A one-dimensional cluster A₃B₂ with contact forces

The real line holds three bosons A of mass 1 and two bosons B of mass 1. H = Σpᵢ²/2mᵢ + Σgᵢⱼδ(xᵢ − xⱼ) over ten pairs (ħ = 1), where g(AA) = 2, g(AB) = −3 and g(BB) = 1. Is A₃B₂ stable, and where is the bottom E of its spectrum?

Decimal bounds, including those on the margin of stability, are rounded outwards (lower ones down, upper ones up). Percentages come from the printed bounds.

A pair of reduced mass μ has the cusp exp(−κ|x|), with κ = −μg: κ(AA) = −2 × 1/2 = −1, κ(AB) = 3 × 1/2 = 3/2 and κ(BB) = −1 × 1/2 = −1/2. So AB is bound at −½ × 3/2 × 3 = −9/4.

Hall–Post: the internal kinetic energy is the sum of the pairs' relative ones with weights (mᵢ + mⱼ)/5, and each weight divides that pair's energy. Dropping the AA and BB repulsion leaves E ≥ −6 × (9/4)/(2/5) = −135/4 = −33.7500.

Barta: E is at least the least Hψ/ψ of any positive ψ. The product ψ of the ten cusps cancels every δ, and decays in each gap at the rate a = Σκ of the pairs spanning it. With vᵢ = −∂ᵢ ln ψ/mᵢ, the six orderings up to reflection have
ordering | a | v | Hψ/ψ = −Σ½mv² | probability
AAABB | 1, 4, 9, 4 | −1, −3, −5, 5, 4 | −1/2 − 9/2 − 25/2 − 25/2 − 8 = −38 | 8/413
AABAB | 1, 4, 2, 4 | −1, −3, 2, −2, 4 | −1/2 − 9/2 − 2 − 2 − 8 = −17 | 36/413
AABBA | 1, 4, 2, 1 | −1, −3, 2, 1, 1 | −1/2 − 9/2 − 2 − 1/2 − 1/2 = −8 | 144/413
ABAAB | 1, 2, 2, 4 | −1, −1, 0, −2, 4 | −1/2 − 1/2 − 2 − 8 = −11 | 72/413
ABABA | 1, 2, 2, 1 | −1, −1, 0, 1, 1 | −1/2 − 1/2 − 1/2 − 1/2 = −2 | 144/413
BAAAB | 4, 2, 2, 4 | −4, 2, 0, −2, 4 | −8 − 2 − 2 − 8 = −20 | 9/413
The least value, in AAABB, proves E ≥ −38. The probabilities go as 1/Πa, halved for ABABA and BAAAB with no separate mirror image, and averaging gives E ≤ −3328/413 ≤ −8.0581.

The v need not be a gradient. Squaring ∂ᵢ + mᵢvᵢ proves E ≥ −max Σ½mv² whenever the separation speeds of two neighbours, before and after their exchange, add up to at least −2g: −4 for AA, 6 for AB and −2 for BB. The optimum rounds to this, with v reversed and negated in mirror images.
ordering | v | Σ½mv²
AAABB | 0, −1.28, −3.28, 2.78, 1.78 | 11.6468
AABAB | −1.08, −3.08, 0.33, 0.27, 3.54 | 11.6831
AABBA | −1.29, −3.29, 1.29, 0.29, 3.02 | 11.6784
ABAAB | −2.6, −1.37, 1.22, −0.78, 3.54 | 11.63265
ABABA | −3.1, −1.42, 0, 1.42, 3.1 | 11.6264
BAAAB | −2.77, 2, 0, −2, 2.77 | 11.6729
In AABBA, for instance, AA has 2 × (−2) = −4, AB has 4.58 + 1.42 = 6 with ABABA, BB has 2 × (−1) = −2 and BA has 2.73 + 3.27 = 6 with AABAB. Hence E ≥ −11.6831.

For an upper bound, let the rate in a gap depend freely on the two groups that it separates: a = 2 for A–A₂B₂, 3.6 for B–A₃B, 4.5 for A₂–AB₂, 3 for AB–A₂B and 7.4 for B₂–A₃.
ordering | probability | v | Σ½mv² | contacts Σga
AAABB | 0.0626 | −2, −2.5, −2.9, 3.8, 3.6 | 23.03 | 4 + 9 − 22.2 + 3.6 = −5.6
AABAB | 0.1545 | −2, −2.5, 1.5, −0.6, 3.6 | 12.91 | 4 − 13.5 − 9 − 10.8 = −29.3
AABBA | 0.2781 | −2, −2.5, 1.5, 1, 2 | 8.750 | 4 − 13.5 + 3 − 6 = −12.5
ABAAB | 0.2318 | −2, −1, 0, −0.6, 3.6 | 9.160 | −6 − 9 + 6 − 10.8 = −19.8
ABABA | 0.2086 | −2, −1, 0, 1, 2 | 5.000 | −6 − 9 − 9 − 6 = −30
BAAAB | 0.0644 | −3.6, 0.6, 0, −0.6, 3.6 | 13.32 | −10.8 + 6 + 6 − 10.8 = −9.6
The unrounded entries give E ≤ −9.9247, and sums of 3, 8 and 24 such functions, with identical particles told apart and then symmetrized, give −10.2237, −10.3683 and −10.4328 (5.5 s).

Against E ≤ −10.4328, relative gaps are 223% for Hall–Post, 264% for Barta and 12% for the unrounded v, whose bound is −11.6584 (10 ms). Dropping the AA repulsion lowers that to −16.981. Dropping the BB repulsion lowers that to −12.859. Uncertified, the optimum's multipliers (and the trial state) give probability 0.229 (0.253) to AABBA, 0.203 (0.226) to ABAAB and 0.195 (0.190) to AABAB, the trial state's three likeliest orderings, while ⟨δ⟩ is 0.47 (0.72) for AA, 1.51 (1.46) for AB and 1.04 (1.08) for BB.

The same bound on the fragments gives thresholds of at least −8.2982 for A + A₂B₂, at least −6.2501 for AB + A₂B, at least −5.2209 for B + A₃B, at least −4.2122 for A₂ + AB₂ and 0 for B₂ + A₃. So A₃B₂ is stable, by at least 2.1346, or about 20% of |E|.